Bounds on ground-state correlations in the t–J model on the chain at n = 1/2

Spin-½ electrons move on an infinite one-dimensional lattice, and the operators c are projected so that no site is doubly occupied. The bonds are j–(j+1). Each site has two bonds.

  H = Σ_bonds [−t T_ij + J(S_i·S_j − (1/4) n_i n_j)],

with T_ij = Σ_σ (c†_iσ c_jσ + h.c.), n_i = n_i↑ + n_i↓ and S_i the spin at i. Here t = 1 and J = 2. There are n = 1/2 electrons per site, and e is the ground-state energy per site. What can be proved about ⟨n_0 n_1⟩ and ⟨S_0·S_1⟩ and about other local means, in any ground state averaged over the translations and point symmetries of H?

Bounds and proved ranges are rounded outwards (lower ends down, upper ends up), and a tiny safety margin can shift even round values. Percentages and ratios come from the printed numbers.

Averaging also over spin rotations changes none of the means bounded here. The state's expectation values (moments) have the given density, and obey four more kinds of constraint. Minimizing and maximizing a mean over all symmetric moments that do so is a semidefinite program, whose dual certifies the range.

Positivity: ⟨O†O⟩ ≥ 0 for every O on one bond, and for all linear combinations of the following. Operators are taken from windows: those of radius 0 to 9, counted in bonds, around the sites 0 1 2 3 4 5 hold 6, 8, 10, 12, …, 22 and 24 sites. The largest supplies c_i. That of radius 6 supplies S_i; n_i; c†_i c_j; c_i c_j; ñ_i c_j; S_i c_j; S_i S_j. Here a pair i, j is a bond; ñ_i = n_i − 2/3. Adjoints and all spin components are included. Positivity is also imposed for all O on the sites 0 1 2 3 4. These involve 750 moments and give e ≥ −0.91262.

Energy: a ground state lies below every trial state. Uncorrelated sites, filled at random, have energy −0.125. A Fermi sea with one fixed spin direction on each site (a net spin of 0.25 per site) gives e ≤ −0.63661. Matrix-product states of bond dimension 16, 40 and 100 give e ≤ −0.90110, −0.90317 and −0.90355. So the moments' energy is held below −0.90355.

Stationarity: ⟨[H, O]⟩ = 0 for every number-conserving O. A search among O of low degree gave four independent equations with no new moments, raising the bound to −0.91231.

Stability: the state is a ground state of H − μN for some chemical potential μ, so ⟨O†[H − μN, O]⟩ ≥ 0. This is imposed for linear combinations of one-site operators from the window of radius 6. Since μ is unknown, they have to conserve N. For Hermitian O it is the sum rule ⟨[O, [H, O]]⟩ ≥ 0:
  O = n_0 gives 2⟨T_01⟩ ≥ 0;
  O = Sᶻ_0 gives 0.5⟨T_01⟩ − (8/3)⟨S_0·S_1⟩ ≥ 0.

The table has the proved ranges as constraints are added, and then as some are weakened again.
constraints | ⟨n_0 n_1⟩ | ⟨S_0·S_1⟩ | seconds
single bonds and energy | 0.0000 to 0.5001 | −0.3751 to 0.0121 | <0.1
positivity and energy | 0.1607 to 0.2286 | −0.1314 to −0.0946 | 7
+ stationarity | 0.1749 to 0.2234 | −0.1283 to −0.1031 | 7
+ stability | 0.1749 to 0.2234 | −0.1283 to −0.1031 | 7
all four, with the mean-field ceiling −0.63661 | 0.1261 to 0.5001 | −0.2248 to 0.0388 | 5
no energy ceiling | 0.0598 to 0.5001 | −0.2248 to 0.0748 | 4
no energy ceiling and no stability | 0.0500 to 0.5001 | −0.2248 to 0.1251 | 4
For ⟨n_0 n_1⟩, stationarity narrows the range by 29%. With no ceiling it is 9.1 times as wide. For ⟨S_0·S_1⟩, stationarity narrows the range by 32%. With no ceiling it is 12 times as wide, and there stability cuts 14% of the range.

With all constraints, the proved ranges are these, beside uncertified values.
mean | bonds apart | proved range | best trial state | mean field
⟨T_01⟩ | 1 | 0.536 to 0.608 | 0.578 | 0.637
⟨T_02⟩ | 2 | 0.404 to 0.468 | 0.436 | 0.000
⟨T_03⟩ | 3 | 0.143 to 0.270 | 0.215 | −0.212
⟨T_04⟩ | 4 | −0.116 to 0.095 | 0.003 | 0.000
⟨S_0·S_1⟩ | 1 | −0.1283 to −0.1031 | −0.1137 | 0.0372
⟨S_0·S_2⟩ | 2 | −0.073 to −0.036 | −0.052 | 0.063
⟨S_0·S_3⟩ | 3 | −0.040 to 0.016 | −0.005 | 0.060
⟨S_0·S_4⟩ | 4 | −0.065 to 0.055 | 0.005 | 0.063
⟨n_0 n_1⟩ | 1 | 0.1749 to 0.2234 | 0.1953 | 0.1487
⟨n_0 n_2⟩ | 2 | 0.190 to 0.238 | 0.215 | 0.250
⟨n_0 n_3⟩ | 3 | 0.208 to 0.268 | 0.238 | 0.239
⟨n_0 n_4⟩ | 4 | 0.189 to 0.308 | 0.247 | 0.250

The sign of the spin correlation is antiferromagnetic for ⟨S_0·S_1⟩ and ⟨S_0·S_2⟩, and left open for ⟨S_0·S_3⟩ and ⟨S_0·S_4⟩. The ranges exclude the mean-field value of 9 of these means. The energy itself is known to 1.1% of the 0.77855 gained over the uncorrelated sites: −0.91231 ≤ e ≤ −0.90355.